Spectral gap of a quantum graph with seven vertices and 15 wires

The wires are BF, CE, CF, DF of length 1; AB, AC, AG, BD, DE, DG, EG of length 2; BC, BE, CD, FG of length 4. The Hamiltonian is −d²/dx², with ψ continuous and outgoing slopes that add up to zero at each vertex, so λ₁ = 0. Bound the gap λ₂. Does an extra wire raise it or lower it?

Bounds are rounded outwards (lower ones down, upper ones up). Percentages and ratios come from the printed bounds.

No single cut disconnects the graph, so rearrangement compares it with a ring of the same length 34: λ₂ ≥ π²/289 ≥ 0.0341.

From above, take ψ linear on each wire, with A = 3, B = −6, C = −4, D = 0, E = 0, F = −2, G = 12.

wire | ℓ | ∫ψ′² | ∫ψ | ∫ψ²
AB | 2 | 81/2 | −3 | 18
AC | 2 | 49/2 | −1 | 26/3
AG | 2 | 81/2 | 15 | 126
BC | 4 | 1 | −20 | 304/3
BD | 2 | 18 | −6 | 24
BE | 4 | 9 | −12 | 48
BF | 1 | 16 | −4 | 52/3
CD | 4 | 4 | −8 | 64/3
CE | 1 | 16 | −2 | 16/3
CF | 1 | 4 | −3 | 28/3
DE | 2 | 0 | 0 | 0
DF | 1 | 4 | −1 | 4/3
DG | 2 | 72 | 12 | 96
EG | 2 | 72 | 12 | 96
FG | 4 | 49 | 20 | 496/3
all | 34 | 741/2 | −1 | 738

With its mean removed, λ₂ ≤ (741/2)/(738 − (−1)²/34) = 12597/25091 ≤ 0.5021.

On all such functions, ∫ψ′² − 0.48∫ψ² has the diagonal (0.54, 0.42, 1.08, 0.99, 0.81, 2.13, 0.15) and the off-diagonals −1.08 for ℓ = 1, −0.66 for ℓ = 2 and −0.57 for ℓ = 4. Of its pivots 0.540, −0.387, 5.17, 1.50, 1.48, 2.85, 0.109, one is negative, so these functions' gap exceeds 0.48. The rest of a general ψ vanishes at the vertices, adds its energy without a cross term, and costs at least π²/16. By Cauchy–Schwarz, 1/λ₂ ≤ 1/0.48 + 16/π², so λ₂ ≥ 0.2699. Dividing the wires into equal elements, the same two arguments give:

length | nodes | lower | upper | width/upper | time
1 | 26 | 0.343 | 0.356 | 3.7% | 2 ms
1/2 | 60 | 0.3451 | 0.3482 | 0.89% | 3 ms
1/4 | 128 | 0.34556 | 0.34633 | 0.22% | 9 ms
1/8 | 264 | 0.34566 | 0.34586 | 0.058% | 50 ms

On a wire of length ℓ, a solution of energy k² is fixed by its end values, which allows an exact count. The number of levels below k² is Σ⌊kℓ/π⌋ plus the number of negative Gaussian pivots of the vertex matrix with diagonal Σ cot kℓ and off-diagonals −1/sin kℓ.

Here every kℓ is below π, so only the pivots count.

k | pivots, A to G | count
0.58796 | 1.25, −0.588, 9.87, 2.89, 3.19, 4.51, 8.3×10⁻⁵ | 1
0.58797 | 1.25, −0.588, 9.86, 2.89, 3.19, 4.51, −0.00017 | 2

The count alone gives 0.345696 ≤ λ₂ ≤ 0.345709, and its lower bound is 10 times the first one.

An extra wire adds both a connection and some length. The same count is repeated for four of the 21 pairs of vertices, starting where the trial ψ differs most.

added | ℓ | trial ψ at its vertices | new λ₂ ≥ | new λ₂ ≤ | change of midpoint
BG | 1 | −6, 12 | 0.41402 | 0.41403 | +20%
BG | 3 | −6, 12 | 0.36545 | 0.36546 | +5.7%
BG | 8 | −6, 12 | 0.15579 | 0.15580 | −55%
AG | 1 | 3, 12 | 0.34725 | 0.34726 | +0.45%
AG | 3 | 3, 12 | 0.29760 | 0.29761 | −14%
AG | 8 | 3, 12 | 0.13177 | 0.13178 | −62%
CD | 1 | −4, 0 | 0.35015 | 0.35016 | +1.3%
CD | 3 | −4, 0 | 0.34550 | 0.34552 | −0.06%
CD | 8 | −4, 0 | 0.15946 | 0.15947 | −54%
DF | 1 | 0, −2 | 0.34569 | 0.34570 | unresolved
DF | 3 | 0, −2 | 0.34528 | 0.34529 | −0.12%
DF | 8 | 0, −2 | 0.15277 | 0.15278 | −56%

Among these, the largest rise is 20%, for BG of length 1, and the largest fall is 62%, for AG of length 8.